Five s and d bosons between the U(5) and SU(3) limits: the lowest L = 4 level

In the interacting boson model of a nucleus, five bosons occupy one s and five d states. With n_d the number of d bosons, d̃_m = (−1)^m d_(−m) and T_k = [d† × d̃] coupled to rank k,
H = 20 n_d − Q·Q − n_d², Q = d†s + s†d̃ − (√7/2) T₂,
in units of the quadrupole strength. Bound E, the lowest energy with angular momentum L = 4.

After allowing for any numerical error, bounds are rounded outwards (lower ones down, upper ones up), and gaps come from the printed numbers. In the pair matrices, diagonal elements are rounded down, and the others away from zero.

Q is a generator of SU(3), and Q·Q = C/2 − 3L(L + 1)/8, with the Casimir C = λ² + μ² + λμ + 3λ + 3μ. So at L = 4, H = f − 0.5 C, with f = 20 n_d − n_d² + 7.5, and E is at least the sum of the parts' minima. This L allows the d-boson seniorities τ = 2, 3, 4, 5 with n_d = τ, τ + 2, …, and f is least at n_d = 2, τ = 2. With C ≤ 10·13 (at λ = 10, μ = 0), E ≥ 43.5 − 65 ≥ −21.50.

H is also a sum over 10 pairs, once one-body terms are shared among 4 partners. On the pair states (s², d²) of spin 0, (sd, d²) of spin 2 and d² of spin 4, the pair Hamiltonian, rounded so that its lowest eigenvalues can only fall, is [−2.5, −4.4722; −4.4722, 2.625], [0.8125, 3.7417; 3.7417, 6.875] and 5.125, with lowest eigenvalues ≥ −5.0919, −0.9718 and 5.125. So E ≥ 10·(−5.0919) ≥ −50.92. Fixing ⟨L·L⟩ = 20 gives −22.86. That optimum is no state, since its unrounded moments give ⟨|d†s − s†d̃|²⟩ ≈ −0.96.

Squares of one-body operators can't be negative, so they can be subtracted from H first, as can any multiple of L·L − 20, which vanishes in this sector. The best choice, rounded, is O₁†·O₁ + 0.713 (L·L − 20), with O₁ = −0.39 d†s + 1.15 s†d̃ + 0.07 (√7/2) T₂. The pair matrices become [−1.4543, −2.4664; −2.4664, 9.7853], [−0.8285, 3.6422; 3.6422, 9.7781] and −1.9625, with lowest eigenvalues ≥ −1.9718, −1.9588 and −1.9625. So E ≥ 10·(−1.9718) ≥ −19.72. Unrounded, the bound is −19.69. Reoptimized, it falls to −22.86 without the squares of rank 2, while any other one kind can be left out to these digits.

The lowest L = 4 states of the three symmetry limits, and diagonalization (16 states), give upper bounds. The relaxations' moments are uncertified.
source | bound on E | ⟨n_d⟩ | ⟨n_d²⟩ | ⟨Q·Q⟩
U(5) vibrator | ≤ 2.51 | 2.00 | 4.00 | 33.50
O(6) γ-soft rotor | ≤ 0.76 | 2.50 | 7.00 | 42.25
SU(3) rotor | ≤ −2.89 | 3.33 | 12.06 | 57.50
diagonalization | ≤ −8.84 | 2.53 | 7.02 | 52.45
with squares (40 ms) | ≥ −19.69 | 1.38 | 6.09 | 41.19
pairs and L·L (20 ms) | ≥ −22.86 | 1.55 | 7.76 | 46.13
So −19.69 ≤ E ≤ −8.84, with the lower bound from the unrounded squares, which aren't printed. Relative to the quadrupole energy 52.45, the gaps are 24% for the separate Casimirs, 27% for pairs with ⟨L·L⟩ fixed and 21% with squares. Those last two fix only the mean of L·L, and mixing 2/11 of the true L = 10 level into the L = 0 one meets that at the energy (2/11)·51.25 + (9/11)·(−33.26) ≈ −17.89, which no positivity condition could exclude.

Two lower bounds and the upper bound, for even L up to 8:
L | Casimirs | with squares | E ≤
0 | −65.00 | −33.79 | −33.26
2 | −43.75 | −29.62 | −22.70
4 | −21.50 | −19.69 | −8.84
6 | 1.75 | −3.90 | 8.34
8 | 26.00 | 19.96 | 28.48
E(2) − E(0) lies between 3.64 and 11.09, and the ratio [E(4) − E(0)]/[E(2) − E(0)] between 1.27 and 6.71.